Bounds on CH₂⁶⁺ (isosceles triangle with apex angle 90°, R = 0.6 bohr) carried over from other molecules

Two electrons move in the continuum around fixed nuclei: H(1) and H(2) are each a distance R from C, at an angle of 90°, where R = 0.6. In atomic units Ĥ = h₁ + h₂ + 1/r₁₂, with h = −∇²/2 − 1/r_H(1) − 6/r_C − 1/r_H(2). Energies omit the nuclear repulsion, 2·6/0.6 + 1/0.8485 ≈ 21.179. The point group is C2v, with H(1) at (0, 0.42, −0.32), C at (0, 0, 0.11) and H(2) at (0, −0.42, −0.32). How well do certified results for other charges and sizes bound the energy E of its lowest singlet and triplet, with no new integral?

Bounds are rounded outwards (lower ones down, upper ones up), with L/κ and its weighted sum rounded down and the cost of missing charge up. Percentages come from the printed numbers.

Let another molecule have the certified lower bound L, and fit on some of these centres when enlarged κ times. Scaling gives κT − ΣZ/r + 1/r₁₂ ≥ L/κ with its charges Z, where T is the kinetic energy. Averaging over equivalent placings shares those charges out. From a library of solved molecules of comparable charge and size, a linear program picks some, with weights w that use no more repulsion than Ĥ has (Σw ≤ 1), and leave a share t = 1 − Σwκ ≥ 0 of T. If charges totalling z are missing once w is rounded down, they and tT are bounded like a hydrogenic atom, which costs z²/t for singlets and 5z²/(8t) for triplets. Then E is at least Σ wL/κ less that cost. Each row names a molecule, its charges and the centres that it is put on, and κ is the first two centres' distance here over that in the molecule (rounded up if irrational).

singlets of diatomics | L | κ | Z at H(1) | Z at C | L/κ | w
BH⁴⁺ (5, 1) on C, H(1) | −24.552 | 0.6/0.8 = 0.75 | 0.5 | 5 | −32.736 | 1/3
CLi⁷⁺ (6, 3) on C, H(1) | −42.798 | 0.6/0.6 = 1 | 1.5 | 6 | −42.798 | 0.5
OH⁷⁺ (8, 1) on C, H(1) | −64.160 | 0.6/0.4 = 1.5 | 0.5 | 8 | −42.774 | 1/6
weighted sum |  | 1 | 1 | 6 | −39.4400 | 1

No charge is missing, so E ≥ −39.4400.

singlets of up to three centres | L | κ | Z at H(1) | Z at C | L/κ | w
LiH₂³⁺ (1, 3, 1) on H(1), C, H(2) | −10.537 | 0.6/1.25 = 0.48 | 1 | 3 | −21.953 | 0.411
CLi⁷⁺ (6, 3) on C, H(1) | −42.798 | 0.6/0.6 = 1 | 1.5 | 6 | −42.798 | 0.294
FH⁸⁺ (9, 1) on C, H(1) | −80.543 | 0.6/0.4 = 1.5 | 0.5 | 9 | −53.696 | 0.294
weighted sum |  | 0.93228 | 0.999 | 5.643 | −37.3920 | 0.999

With z = 2·0.001 + 0.357 and t = 0.06772, E ≥ −37.3920 − 1.9032 = −39.2952. From above, the library's best singlet trial function for this shape, that of LiH₂³⁺ (1, 3, 1) on H(1), C, H(2), with κ = 0.48, has T ≤ 7.244, 1/r₁₂ ≤ 1.556 and Σ1/r ≥ 1.674 at H(1)/H(2) and 5.328 at C, so E ≤ 7.244/0.48² + (1.556 − 2·1.674 − 6·5.328)/0.48 ≤ −38.892.

triplets of diatomics | L | κ | Z at H(1) | Z at C | L/κ | w
BH⁴⁺ (5, 1) on C, H(1) | −17.442 | 0.6/0.8 = 0.75 | 0.5 | 5 | −23.256 | 0.4
CLi⁷⁺ (6, 3) on C, H(1) | −33.921 | 0.6/0.6 = 1 | 1.5 | 6 | −33.921 | 0.4
OHe⁸⁺ (8, 2) on C, H(1) | −48.950 | 0.6/0.4 = 1.5 | 1 | 8 | −32.634 | 0.2
weighted sum |  | 1 | 1 | 6 | −29.3976 | 1

No charge is missing, so E ≥ −29.3976.

triplets of up to three centres | L | κ | Z at H(1) | Z at C | L/κ | w
LiH₂³⁺ (1, 3, 1) on H(1), C, H(2) | −8.313 | 0.6/1.25 = 0.48 | 1 | 3 | −17.319 | 0.834
BeH₂⁴⁺ (1, 4, 1) on H(1), C, H(2) | −13.947 | 0.6/0.8 = 0.75 | 1 | 4 | −18.596 | 0.165
weighted sum |  | 0.52407 | 0.999 | 3.162 | −17.5124 | 0.999

With z = 2·0.001 + 2.838 and t = 0.47593, E ≥ −17.5124 − 10.5919 = −28.1043. From above, the library's best triplet trial function for this shape, that of BeH₂⁴⁺ (1, 4, 1) on H(1), C, H(2), with κ = 0.75, has T ≤ 11.142, 1/r₁₂ ≤ 0.979 and Σ1/r ≥ 2.586 at H(1)/H(2) and 5.223 at C, so E ≤ 11.142/0.75² + (0.979 − 2·2.586 − 6·5.223)/0.75 ≤ −27.566.

Solving this system directly shows the losses. In brackets is each bound's distance from the direct upper bound, relative to the ionization energy (the ion's ground energy, from a separate trial function, less this level's upper bound: −21.350 + 39.104 = 17.754 for ¹A₁, −21.350 + 27.816 = 6.466 for ³A₁):

spin | direct enclosure | direct, without electron repulsion | carried lower bounds | carried upper bound
singlet | [−39.1048135, −39.1047872] | −42.708 (20%) | −39.4400 (1.9%), −39.2952 (1.1%) | −38.892 (1.2%)
triplet | [−27.816728, −27.816148] | −29.247 (22%) | −29.3976 (24%), −28.1043 (4.5%) | −27.566 (3.9%)

The carried bounds alone put the triplet at least 10.7877 above the singlet.